Bose–Hubbard model on the simple cubic lattice at fixed chemical potential: moment bootstrap

Each site of the infinite simple cubic lattice holds any number of bosons, n = b†b. A site has 6 neighbours.
H = −Σ_⟨ij⟩ (b_i†b_j + h.c.) + 10 Σ n_i(n_i − 1) − 9 Σ n_i.
Bound e, the lowest energy per site over all particle numbers.

Bounds and proved ranges are rounded outwards (lower ends down, upper ends up). Gaps come from the rounded bounds.

For a first lower bound, dropping (b_i − b_j)†(b_i − b_j) ≥ 0 from every bond leaves 10n(n − 1) − 15n on each site. For n = 0, 1, 2, … this convex function starts 0, −15, −10, 15, so e ≥ −15.

Trial states give the upper bounds −10.02 from a mean-field product with ⟨n⟩ = 1.09 and |⟨b⟩| = 0.81; −10.08 from a product of clusters of 4 sites.

The bootstrap works with the moments of a large periodic lattice's ground state, which stays a ground state when averaged over the space group, complex conjugation and the global phase. Let 1 be a neighbour of site 0, and average over the choices. Then
e = −9⟨n⟩ + 10⟨b†²b²⟩ − 6⟨b₀†b₁⟩.
Minimizing this under constraints that the ground state obeys gives a lower bound. For any operators O, the matrix ⟨O†O′⟩ is positive (positivity), and ⟨[H, O]⟩ = 0 (stationarity). As no O can lower the energy, the matrix G(O, O′) = ½⟨O†[H, O′] + O′†[H, O]⟩ is positive too (stability). For example,
G(b, b) = 9⟨n⟩ − 20⟨b†²b²⟩ + 6⟨b₀†b₁⟩
G(b†, b†) = −9 + 31⟨n⟩ + 20⟨b†²b²⟩ − 6⟨b₀†b₁⟩
G(n, n) = 6⟨b₀†b₁⟩
G(b², b²) = −2⟨b†²b²⟩ − 40⟨b†³b³⟩ + 12⟨b₀†²b₀b₁⟩
G(b†b², b†b²) = −11⟨b†²b²⟩ − 51⟨b†³b³⟩ − 20⟨b†⁴b⁴⟩ + 12⟨b₀†²b₀b₁⟩ + 6⟨b₀†³b₀²b₁⟩
G(b†², b†²) = 4 + 248⟨n⟩ + 242⟨b†²b²⟩ + 40⟨b†³b³⟩ − 24⟨b₀†b₁⟩ − 12⟨b₀†²b₀b₁⟩
G(b, b†b²) = −11⟨b†²b²⟩ − 20⟨b†³b³⟩ + 6⟨b₀†²b₀b₁⟩

The first rung is positivity for the operators 1, b₀², b₀³, and b, b† and n on site 0 and its 6 neighbours. Later rungs add stationarity and stability, which grow with the moments in use, and these groups of operators with their adjoints (not counting any that the first rung has):
hops (12 operators): b_i†b_j, n_j on bonds at site 0
far (36 operators): b within two steps
cubics (62 operators): b_i, n_i b_i, n_i b_j, b_i†b_j² on the hops' bonds
pairs (25 operators): b_i², b_i b_j there
quartics (37 operators): b_i†²b_i², b_i†²b_i b_j, n_i n_j there
integers: ⟨O†(n₀ − m)(n₀ − m − 1)O′⟩ is positive, for m = 0…3 and O of degree 2 or less
Each dual certificate is checked in interval arithmetic. Its residual is controlled by a priori bounds ⟨b†ᵏbᵏ⟩ ≤ 1.8, 1.4, 0.61, 0.42, … for k = 1, 2, …, which follow from G(bᵏ, bᵏ) ≥ 0.

Each row keeps the earlier constraints. Where there was a choice, the first column shows the gap that each candidate would leave, and the best was taken. Gaps to −10.08 are relative to the size of the best trial state's hopping energy, which is 3.91.
gap if added | added | moments | largest matrix | e ≥ | gap | seconds (other candidates excluded)
– | first rung | 9 | 8 | −15.63 | 142% | 0.02
– | stationarity and stability | 15 | 8 | −15.63 | 142% | 0.02
hops 30%, far 142%, cubics 38%, pairs 142%, quartics 96%, integers 126% | hops | 58 | 20 | −11.26 | 30% | 0.05
far 30%, cubics 23%, pairs 27%, quartics 17%, integers 30% | quartics | 138 | 57 | −10.75 | 17% | 0.2
far 17%, cubics 15%, pairs 17%, integers 16% | cubics | 355 | 57 | −10.65 | 15% | 1
far 12%, pairs 15%, integers 14% | far | 495 | 57 | −10.54 | 12% | 2
pairs 12%, integers 12% | integers | 495 | 57 | −10.53 | 12% | 3
– | pairs | 495 | 57 | −10.52 | 11% | 2
The last rung has 46 stationarity equations. Its gap is 27% without stability, 23%* without quartics, 18% without hops, 16% without cubics, 14% without far, 12% without integers, 12% without pairs and 12% without stationarity. An asterisk means that the solver stalled short of the optimum, and the entry is the best that was certified with those constraints or some of them.

Some optimal moments of the first and last rungs follow. They are uncertified, and quantities at an optimum use their unrounded values. Extremizing a moment on the last rung, with the energy held below the best trial state's, proves a range for it. A dash marks a first-rung moment that isn't in e.
moment | first rung | last rung | proved range
⟨n⟩ | 1.25 | 1.10 | 0.99 to 1.18
⟨b†²b²⟩ | 0.31 | 0.35 | 0.13 to 0.49
⟨b₀†b₁⟩ | 1.25 | 0.69 | 0.37 to 0.82
⟨n₀n₁⟩ | – | 1.17 | 0.95 to 1.35
⟨b†³b³⟩ | – | 0.027 | 0.003 to 0.047
At the last optimum, G(b, b†b²)² ≤ G(b, b) G(b†b², b†b²) reads 1.39² ≤ 7.03 × 1.22. The bounds leave open whether the density is exactly 1. In all, −10.52 ≤ e ≤ −10.08. Fitted to the last rung's moments, the operator A ≈ b₀ + 2.22n₀b₀ − 0.35 Σ_j b_j + 0.08n₀ Σ_j b_j − 0.22 Σ_j n_j b_j has ⟨A†A⟩ = 0.0021 before rounding, against 1.1 for its first term alone, so its square is a nearly tight constraint.

With stationarity, stability, hops, quartics and cubics added, at other chemical potentials:
coefficient of Σ n | e ≥ | trial state's e | ⟨n⟩
1 | −1.81 | −1.48 | 0.42 to 0.77
−4 | −5.75 | −5.14 | 0.72 to 1.05
−14 | −16.75 | −16.10 | 1.14 to 1.54
−19 | −24.30 | −23.47 | 1.41 to 1.82